Density-matrix bounds for GeS as its bond stretches, (8e, 7o)

The bond length is set to r = 2.02, 2.4, 2.9, 3.4 and 4 Å. At each point H is the Coulomb Hamiltonian of 8 electrons in the 7 natural orbitals of a ¹A₁ CASSCF/cc-pVDZ solution, with 20 inner orbitals (11 a₁, 1 a₂, 4 b₁, 4 b₂) kept full. This finite model is defined by its integrals in double precision, and its lower bounds say nothing about the continuum.

Orbitals at 2.02 Å (C2v labels; main atomic weights):
1 (a₁): σ; Ge 4s 81%, S 3p 11%
2 (a₁): σ; S 3p 59%, Ge 4p 38%
3 (b₁), 4 (b₂): π; S 3p 75%, Ge 4p 24%
5 (b₁), 6 (b₂): π*; Ge 4p 72%, S 3p 24%
7 (a₁): σ*; Ge 4p 48%, S 3p 26%

E(r) is H's lowest singlet eigenvalue, in millihartree (mEh) from −2472.899 hartree. The correlation energy will mean its depth below the restricted Hartree–Fock solution of H that is reached from Φ, the closed-shell determinant of these orbitals with most weight in that state. How do the lower bounds hold up along this path, and do MP2 or coupled cluster fall below them?

Energy bounds are rounded outwards (lower ones down, upper ones up), and MP2, CCSD and CCSD(T) energies towards E. The bounds' gaps, and the percentages that follow, come from the printed numbers.

⟨H⟩ is linear in the one- and two-electron density matrices (the moments), so its minimum under conditions that every state obeys is a lower bound, here certified in interval arithmetic. The minimizing moments are called the optimum. With annihilators a, occupations n = a†a and their total N, ⟨B†B⟩ ≥ 0 for any linear combination B of monomials aa (D), a†a† (Q) or a†a (G). For aaa (T1) or a†aa (T2), the three-electron terms cancel in ⟨B†B + BB†⟩ ≥ 0. The moments are spin-invariant, and obey the sum rules ⟨X(N − 8)⟩ = ⟨XS_z⟩ = 0 for X = 1 or a†a.

Full CI gives the trial state Ψ (¹A₁), which is numerically exact, so the gaps below are the lower bounds' own slack.
r | natural occupations | weight of Φ | correlation energy | E ≤
2.02 Å | 1.98 1.97 1.94 1.94 0.06 0.06 0.03 | 0.93 | 73.0 | −74.384
2.4 Å | 1.98 1.94 1.90 1.90 0.11 0.11 0.06 | 0.87 | 98.6 | −41.539
2.9 Å | 1.97 1.87 1.78 1.78 0.23 0.23 0.14 | 0.73 | 133 | 31.92
3.4 Å | 1.97 1.72 1.60 1.60 0.41 0.41 0.29 | 0.49 | 139 | 78.76
4 Å | 1.97 1.51 1.39 1.39 0.61 0.61 0.50 | 0.14 | 140 | 100.95

Lower bounds, with each gap as a share of the correlation energy:
r | DQ | DQG | DQG+T1 | DQG+T1+T2
2.02 Å | −428 (484%) | −80.80 (8.8%) | −77.64 (4.5%) | −74.794 (0.56%)
2.4 Å | −571 (537%) | −51.76 (10%) | −47.66 (6.2%) | −42.565 (1.0%)
2.9 Å | −724 (568%) | 16.67 (11%) | 19.75 (9.2%) | 28.87 (2.3%)
3.4 Å | −836 (658%) | 62.26 (12%) | 63.73 (11%) | 73.86 (3.5%)
4 Å | −934 (739%) | 90.23 (7.7%) | 90.79 (7.3%) | 97.54 (2.4%)
mean seconds | 0.03 | 0.05 | 0.1 | 0.5

Next is the DQG optimum, uncertified. An eigenvalue is the least value of a condition's mean square over B with coefficients of norm 1 (– if above −10⁻⁵). At 3.4 Å and 4 Å another singlet is so close that the optimum may resemble a mixture of states.
r | DQG gap | largest difference from Ψ's occupations | T1 eigenvalue | T2 eigenvalue | gap closed by T1
2.02 Å | 6.416 | 0.013 | −0.0091 | −0.015 | 49%
2.4 Å | 10.221 | 0.026 | −0.014 | −0.023 | 40%
2.9 Å | 15.25 | 0.037 | −0.020 | −0.032 | 20%
3.4 Å | 16.50 | 0.046 | −0.021 | −0.047 | 8.9%
4 Å | 10.72 | 0.077 | −0.027 | −0.085 | 5.2%

At 2.02 Å, Ψ has the leading weights |2222000⟩ 0.925, |2211110⟩ 0.017, |2202200⟩ 0.012 (digits are occupations of that point's natural orbitals, in order). The DQG optimum violates T2, for example on orbitals 1 [σ], 3 [π] and 6 [π*]. Take B₁ = a†₃↑a₆↑a₁↑ and B₂ = a†₃↓a₆↓a₁↑ (braces are anticommutators).
rounded mean of | Ψ | DQG
{B₁†, B₁} = n₁↑(1−n₃↑)n₆↑ + (1−n₁↑)n₃↑(1−n₆↑) = n₃↑ − n₁↑n₃↑ + n₁↑n₆↑ − n₃↑n₆↑ | 0.0092 | 0.0013
{B₂†, B₂} = n₁↑(1−n₃↓)n₆↓ + (1−n₁↑)n₃↓(1−n₆↓) | 0.0090 | 0.0007
{B₁†, B₂} = −[n₁↑ + (1−n₁↑)]a†₃↓a†₆↑a₆↓a₃↑ = −a†₃↓a†₆↑a₆↓a₃↑ | −0.0024 | −0.0039
In the last column the cross term's size exceeds the Cauchy–Schwarz limit √(0.0013×0.0007) = 0.0010. For B = B₁ + B₂, ⟨B†B + BB†⟩ = 0.0013 + 0.0007 − 2×0.0039 = −0.0058, against 0.0134 in Ψ. Alone, this 2×2 block gives E ≥ −80.75, closing 0.8% of the gap.

That optimum also violates T1, for example on orbitals 1 [σ], 3 [π] and 5 [π*]. Take B₁ = a₃↑a₁↓a₁↑ and B₂ = a₅↓a₅↑a₃↑.
rounded mean of | Ψ | DQG
{B₁†, B₁} = n₁↑n₁↓n₃↑ + (1−n₁↑)(1−n₁↓)(1−n₃↑) = 1 − n₁↑ − n₁↓ − n₃↑ + n₁↑n₁↓ + n₁↑n₃↑ + n₁↓n₃↑ | 0.9636 | 0.9677
{B₂†, B₂} = n₃↑n₅↑n₅↓ + (1−n₃↑)(1−n₅↑)(1−n₅↓) | 0.0045 | 0.0028
{B₁†, B₂} = [n₃↑ + (1−n₃↑)]a†₁↑a†₁↓a₅↓a₅↑ = a†₁↑a†₁↓a₅↓a₅↑ | −0.0583 | −0.0717
In the last column the cross term's size exceeds the Cauchy–Schwarz limit √(0.9677×0.0028) = 0.0521. For B = B₁ + 10B₂, ⟨B†B + BB†⟩ = 0.9677 + 100×0.0028 − 20×0.0717 = −0.1863, against 0.2476 in Ψ. Alone, this 2×2 block gives E ≥ −80.77, closing 0.5% of the gap.

At 3.4 Å, where the DQG gap is largest in mEh, Ψ has the leading weights |2222000⟩ 0.487, |2220020⟩ 0.059, |2202200⟩ 0.059. The DQG optimum violates T2, for example on orbitals 1 [Ge 4sσ], 3 [π] and 5 [π*]. Take B₁ = n₁↑a₃↑, B₂ = n₁↓a₃↑ and B₃ = a†₁↓a₅↓a₁↑.
rounded mean of | Ψ | DQG
{B₁†, B₁} = n₁↑n₃↑ + n₁↑(1−n₃↑) = n₁↑ | 0.986 | 0.975
{B₂†, B₂} = n₁↓n₃↑ + n₁↓(1−n₃↑) | 0.986 | 0.975
{B₃†, B₃} = n₁↑(1−n₁↓)n₅↓ + (1−n₁↑)n₁↓(1−n₅↓) | 0.000 | −0.002
{B₁†, B₂} = n₁↑n₁↓n₃↑ + n₁↑n₁↓(1−n₃↑) = n₁↑n₁↓ | 0.985 | 0.974
{B₁†, B₃} = −a†₁↓a₅↓a₁↑a†₁↑a†₃↑a₁↑ = a†₁↓a†₃↑a₅↓a₁↑ | 0.000 | 0.005
{B₂†, B₃} = −a†₁↓a†₃↑a₁↓a†₁↓a₅↓a₁↑ = −a†₁↓a†₃↑a₅↓a₁↑ | 0.000 | −0.005
The last column's −0.002 for B₃ is already impossible, and the cross terms make it worse. For B = B₁ − B₂ − B₃, ⟨B†B + BB†⟩ = 0.975 + 0.975 − 0.002 − 2×0.974 − 2×0.005 − 2×0.005 = −0.020, against 0.002 in Ψ. Alone, this 3×3 block gives E ≥ 62.78, closing 3.2% of the gap.

That optimum also violates T1, for example on orbitals 1 [Ge 4sσ], 2 [σ], 3 [π], 5 [π*] and 7 [σ*]. Take B₁ = a₃↑a₂↑a₁↓ and B₂ = a₇↑a₅↑a₁↓.
rounded mean of | Ψ | DQG
{B₁†, B₁} = n₁↓n₂↑n₃↑ + (1−n₁↓)(1−n₂↑)(1−n₃↑) = 1 − n₁↓ − n₂↑ − n₃↑ + n₁↓n₂↑ + n₁↓n₃↑ + n₂↑n₃↑ | 0.695 | 0.683
{B₂†, B₂} = n₁↓n₅↑n₇↑ + (1−n₁↓)(1−n₅↑)(1−n₇↑) | 0.050 | 0.001
{B₁†, B₂} = [n₁↓ + (1−n₁↓)]a†₂↑a†₃↑a₇↑a₅↑ = a†₂↑a†₃↑a₇↑a₅↑ | −0.044 | −0.063
In the last column the cross term's size exceeds the Cauchy–Schwarz limit √(0.683×0.001) = 0.026. For B = B₁ + 7B₂, ⟨B†B + BB†⟩ = 0.683 + 49×0.001 − 14×0.063 = −0.150, against 2.529 in Ψ. Alone, this 2×2 block gives E ≥ 62.28, closing 0.1% of the gap.

At 4 Å, Ψ has the leading weights |2222000⟩ 0.144, |2212010⟩ 0.129, |2221100⟩ 0.129. The DQG optimum violates T2, for example on orbitals 1 [Ge 4sσ], 2 [σ] and 7 [σ*]. Take B₁ = a†₁↓a₇↑a₂↑ and B₂ = a†₁↓a₂↑a₁↑.
rounded mean of | Ψ | DQG
{B₁†, B₁} = (1−n₁↓)n₂↑n₇↑ + n₁↓(1−n₂↑)(1−n₇↑) = n₁↓ − n₁↓n₂↑ − n₁↓n₇↑ + n₂↑n₇↑ | 0.044 | 0.023
{B₂†, B₂} = n₁↑(1−n₁↓)n₂↑ + (1−n₁↑)n₁↓(1−n₂↑) | 0.000 | −0.002
{B₁†, B₂} = −[(1−n₁↓)n₂↑ − n₁↓(1−n₂↑)]a†₇↑a₁↑ = (n₁↓ − n₂↑)a†₇↑a₁↑ | 0.000 | 0.011
The last column's −0.002 for B₂ is already impossible, and the cross term makes it worse. For B = B₁ − 2B₂, ⟨B†B + BB†⟩ = 0.023 − 4×0.002 − 4×0.011 = −0.029, against 0.044 in Ψ. Alone, this 2×2 block, the better of two tried, gives E ≥ 90.33, closing 0.9% of the gap.

MP2, CCSD (iterated from the CISD amplitudes) and CCSD(T) are floating-point values for the same H, on the restricted Hartree–Fock solution that Φ relaxes to. A value below a lower bound is marked with the first rung that shows it. A – means that the method was not run, the reference being too poor, or did not converge. Unmarked values lie above E.
r | HOMO–LUMO gap (hartree) | MP2 | CCSD | CCSD(T)
2.02 Å | 0.47 | −65.6 | −71.0 | −73.80
2.4 Å | 0.36 | −30.4 | −31.4 | −40.34
2.9 Å | 0.27 | 90.4 | 56.8 | 27.5 < DQG+T1+T2
3.4 Å | 0.25 | 194.9 | 95.2 | −20.1 < DQG
4 Å | 0.25 | 225.0 | – | –
CCSD(T) is below this H's exact energy at 2.9 Å and 3.4 Å, at 3.4 Å by at least 73.86 − (−20.1) = 93.96 mEh (68% of the correlation energy).

One point's lower bound and another's upper bound enclose E(4 Å) − E(2.02 Å), which the trial energies put at 175.334.
conditions | at least | at most | width over that
DQG | 90.23 − (−74.384) = 164.614 | 100.95 − (−80.80) = 181.75 | 9.8%
DQG+T1 | 90.79 − (−74.384) = 165.174 | 100.95 − (−77.64) = 178.59 | 7.7%
DQG+T1+T2 | 97.54 − (−74.384) = 171.924 | 100.95 − (−74.794) = 175.744 | 2.2%
DQG proves that 2.02 Å is the lowest of these points in this orbital space, whereas DQ cannot rule out 2.4 Å, 2.9 Å, 3.4 Å or 4 Å.